The best order of 6 unequal ions in a linear harmonic trap

6 classical particles move on the x axis: 2 of kind A (charge q = 1, trap energy 1.5x²), 3 of kind B (charge q = 1, trap energy 2x²) and 1 of kind C (charge q = 3, trap energy 2x²). A pair at distance r adds qq′/r. Find the order in the ground state, and enclose its energy E₀.

Bounds, including the cost of other orders, are rounded outwards (lower ones down, upper ones up), and the closest rival's energy down and its slack up. Percentages come from the printed bounds.

Clusters first. Write each trap energy as kx²/2. The k total 22, so Lagrange's identity bounds the trap energy below by Σ_pairs kk′r²/44, and each pair can be minimized alone.
pair | number | energy | best r | minimum
AA | 1 | (9/44)r² + 1/r | 1.347 | 1.1135
AB | 6 | (3/11)r² + 1/r | 1.224 | 1.2256
AC | 2 | (3/11)r² + 3/r | 1.765 | 2.5493
BB | 3 | (4/11)r² + 1/r | 1.112 | 1.3489
BC | 3 | (4/11)r² + 3/r | 1.604 | 2.8059
So E₀ ≥ 26.03. The sum of a triple's three such pair energies has the minimum (certified as below) ABA 3.860 (×3), AAC 6.697 (×1), ABB 4.175 (×6), ABC 6.930 (×6), BBB 4.515 (×1), BBC 7.435 (×3). Each pair lies in 4 triples, and dividing the total by 4 gives E₀ ≥ 27.93. The 15 clusters of 4, divided by 6, give 29.41. The 6 clusters of 5, divided by 4, give 30.66.

In a fixed order each pair energy is convex in x′ − x, so it lies above its tangent at trial positions, a constant force qq′/r². The particles then decouple. With G the net force on one from the others, minimizing kx²/2 − Gx gives E ≥ E_trial − Σ (kx − G)²/(2k) for that whole order. Take AABBBC at −1.52, −0.92, −0.4, 0.08, 0.59, 1.55. For each later particle, a row gives the distance, the pair energy and the force on that particle.
A₁ | 0.6, 1.66667, 2.778 | 1.12, 0.89286, 0.797 | 1.6, 0.625, 0.391 | 2.11, 0.47393, 0.225 | 3.07, 0.9772, 0.318
A₂ | 0.52, 1.92308, 3.698 | 1, 1, 1 | 1.51, 0.66225, 0.439 | 2.47, 1.21457, 0.492
B₃ | 0.48, 2.08333, 4.34 | 0.99, 1.0101, 1.02 | 1.95, 1.53846, 0.789
B₄ | 0.51, 1.96078, 3.845 | 1.47, 2.04082, 1.388
B₅ | 0.96, 3.125, 3.255
particle | G | kx | slack
A₁ | −4.509 | −4.56 | 0.00043
A₂ | −2.851 | −2.76 | 0.0014
B₃ | −1.654 | −1.6 | 0.00036
B₄ | 0.498 | 0.32 | 0.0040
B₅ | 2.274 | 2.36 | 0.00092
C₆ | 6.242 | 6.2 | 0.00022
The rows' pair energies sum to 4.63566 + 4.7999 + 4.63189 + 4.0016 + 3.125, and the trap adds 10.56920. The minimum for AABBBC is therefore in [31.7559, 31.7633].

trial for AABBBC | lower | upper | gap/E₀
equal spacing 0.6 from −1.6, matched to the equilibrium | 19 | 34 | 47%
equilibrium rounded to 0.1 | 31.63 | 31.79 | 0.50%
equilibrium rounded to 0.01 | 31.7559 | 31.7633 | 0.023%
equilibrium rounded to 0.001 | 31.76249 | 31.76265 | 0.00050%
Measured from the final upper bound, the cluster bounds leave 18%, 12%, 7.4% and 3.5%.

The closest rival, ABBBAC, taken at −1.45, −0.83, −0.33, 0.15, 0.67, 1.61, has the unbalanced forces 0.018, −0.068, −0.02, 0.067, −0.04, −0.016, so it can't go below its energy less its slack, 31.950 − 0.002 = 31.948. Certifying all 30 orders (up to reflection) at their equilibria, in interval arithmetic, took 0.04 s. The table has the lowest 14 and the highest two.
rank | order | spacings | E, at least
1 | AABBBC | 0.60, 0.52, 0.48, 0.51, 0.96 | 31.76263
2 | ABBBAC | 0.62, 0.50, 0.48, 0.52, 0.94 | 31.950
3 | ABABBC | 0.61, 0.49, 0.48, 0.50, 0.96 | 32.088
4 | ABBABC | 0.62, 0.50, 0.48, 0.50, 0.96 | 32.148
5 | BABBAC | 0.54, 0.50, 0.48, 0.52, 0.94 | 32.589
6 | BAABBC | 0.53, 0.49, 0.48, 0.50, 0.96 | 32.740
7 | BABABC | 0.53, 0.50, 0.48, 0.50, 0.96 | 32.79
8 | BBABAC | 0.55, 0.48, 0.48, 0.51, 0.94 | 32.86
9 | BBBAAC | 0.55, 0.49, 0.48, 0.51, 0.93 | 32.88
10 | BBAABC | 0.55, 0.48, 0.47, 0.49, 0.95 | 33.07
11 | ABBBCA | 0.62, 0.50, 0.49, 0.79, 0.83 | 33.99
12 | ACBBAB | 0.83, 0.79, 0.49, 0.50, 0.53 | 34.65
13 | AABBCB | 0.59, 0.52, 0.49, 0.77, 0.75 | 34.92
14 | ACBABB | 0.82, 0.79, 0.48, 0.48, 0.55 | 34.93
29 | BACABB | 0.52, 0.72, 0.71, 0.48, 0.54 | 37.20
30 | BAACBB | 0.52, 0.49, 0.71, 0.70, 0.54 | 37.24
The first equilibrium's energy is at most 31.76264. So 31.76263 ≤ E₀ ≤ 31.76264, and the ground state is AABBBC. Any inequivalent order costs at least 0.18 more, about 0.57% of E₀.